Symmetry sectors of the t–J model on a triangle with a tail

The bonds ⟨ij⟩ are 1–2, 1–3, 2–3, 3–4. N electrons, at most one to a site, hop with amplitude −t and interact by Σ J(Sᵢ·Sⱼ − nᵢnⱼ/4). Enclose the lowest eigenvalue E₀, and find its symmetry, for
  (a) N = 2; t = 1; J = 1 on 1–2 and 4 elsewhere
  (b) N = 2; t = 1; J = 1
  (c) N = 2; t = 3 on 1–2, 3–4 and −1 elsewhere; J = 2

Bounds are rounded outwards (lower ones down, upper ones up).

(a) Label an empty site 0, and order the creation operators by site, ↑ before ↓. A symmetry relabels them, and reordering gives a sign. Take Sᶻ = 0, which every multiplet has. Split the 12 states by their signs under the site swap (1 2) and ↑ ↔ ↓. In a sector, the amplitudes of a few configurations fix the rest, and each row below gives Hψ at one of them.

Sector (+ +), on ↑0↓0, ↑00↓, 00↑↓: [[−1, −1, 0], [−1, −1, −1], [0, −2, 0]]. Each diagonal entry, less the sizes of the rest of its row, gives the start of a Gershgorin disc: −2, −3, −2. So no level is below −3.

Sector (+ −), on ↑↓00, ↑0↓0, ↑00↓, 00↑↓: [[−1, −2, 0, 0], [−1, −5, −1, 0], [0, −1, −1, −1], [0, 0, −2, −4]]. Its characteristic polynomial is x⁴ + 11x³ + 34x² + 22x + 2. At x = −5.71 − u, it is u⁴ + 11.84u³ + 41.1946u² + 35.02…u + 0.0832…, which has no zero for u ≥ 0, and at x = −5.7 it has the other sign, −0.2629. So the lowest root lies between −5.71 and −5.7.

Sector (− +), on ↑↓00, ↑0↓0, ↑00↓: [[0, −2, 0], [−1, 1, −1], [0, −1, 1]]. Gershgorin's discs start at −2, −1, 0. So no level is below −2.

Sector (− −), on ↑0↓0, ↑00↓: [[−3, −1], [−1, 1]]. Gershgorin's discs start at −4, 0. So no level is below −4.

So −5.71 ≤ E₀ ≤ −5.7, in sector (+ −). Every level of the other sectors is at least 1.70 higher. Under ↑ ↔ ↓, total spin S has the sign (−1)^(N/2 − S), and only S = 0 and 1 occur. The spin is 0.

(b) Split the 12 states by their signs under the site swap (1 2) and ↑ ↔ ↓.

Sector (+ +), on ↑0↓0, ↑00↓, 00↑↓: [[−1, −1, 0], [−1, −1, −1], [0, −2, 0]]. Gershgorin's discs start at −2, −3, −2. So no level is below −3.

Sector (+ −), on ↑↓00, ↑0↓0, ↑00↓, 00↑↓: [[−1, −2, 0, 0], [−1, −2, −1, 0], [0, −1, −1, −1], [0, 0, −2, −1]]. Its polynomial is x⁴ + 5x³ + 4x² − 5x − 1. At x = −3.44 − u, it is u⁴ + 8.76u³ + 23.4016u² + 17.84…u + 0.0305…, and at x = −3.43 it is about −0.15. So the lowest root lies between −3.44 and −3.43.

Sector (− +), on ↑↓00, ↑0↓0, ↑00↓: [[0, −2, 0], [−1, 1, −1], [0, −1, 1]]. Gershgorin's discs start at −2, −1, 0. So no level is below −2.

Sector (− −), on ↑0↓0, ↑00↓: [[0, −1], [−1, 1]]. Gershgorin's discs start at −1, 0. So no level is below −1.

So −3.44 ≤ E₀ ≤ −3.43, in sector (+ −). Every level of the other sectors is at least 0.43 higher. The spin is 0.

(c) Split the 12 states by their signs under the site swap (1 2) and ↑ ↔ ↓.

Sector (+ +), on ↑0↓0, ↑00↓, 00↑↓: [[−3, −3, 0], [−3, −3, 1], [0, 2, 0]]. Gershgorin's discs start at −6, −7, −2. So no level is below −7.

Sector (+ −), on ↑↓00, ↑0↓0, ↑00↓, 00↑↓: [[−2, 2, 0, 0], [1, −5, −3, 0], [0, −3, −3, 1], [0, 0, 2, −2]]. Its polynomial is x⁴ + 12x³ + 38x² + 32x − 4. At x = −7.53 − u, it is u⁴ + 18.12u³ + 107.1254u² + 206.87…u + 1.17…, and at x = −7.52 it is about −0.89. So the lowest root lies between −7.53 and −7.52.

Sector (− +), on ↑↓00, ↑0↓0, ↑00↓: [[0, 2, 0], [1, 3, −3], [0, −3, 3]]. Gershgorin's discs start at −2, −1, 0. So no level is below −2.

Sector (− −), on ↑0↓0, ↑00↓: [[1, −3], [−3, 3]]. Gershgorin's discs start at −2, 0. So no level is below −2.

So −7.53 ≤ E₀ ≤ −7.52, in sector (+ −). Every level of the other sectors is at least 0.52 higher. The spin is 0.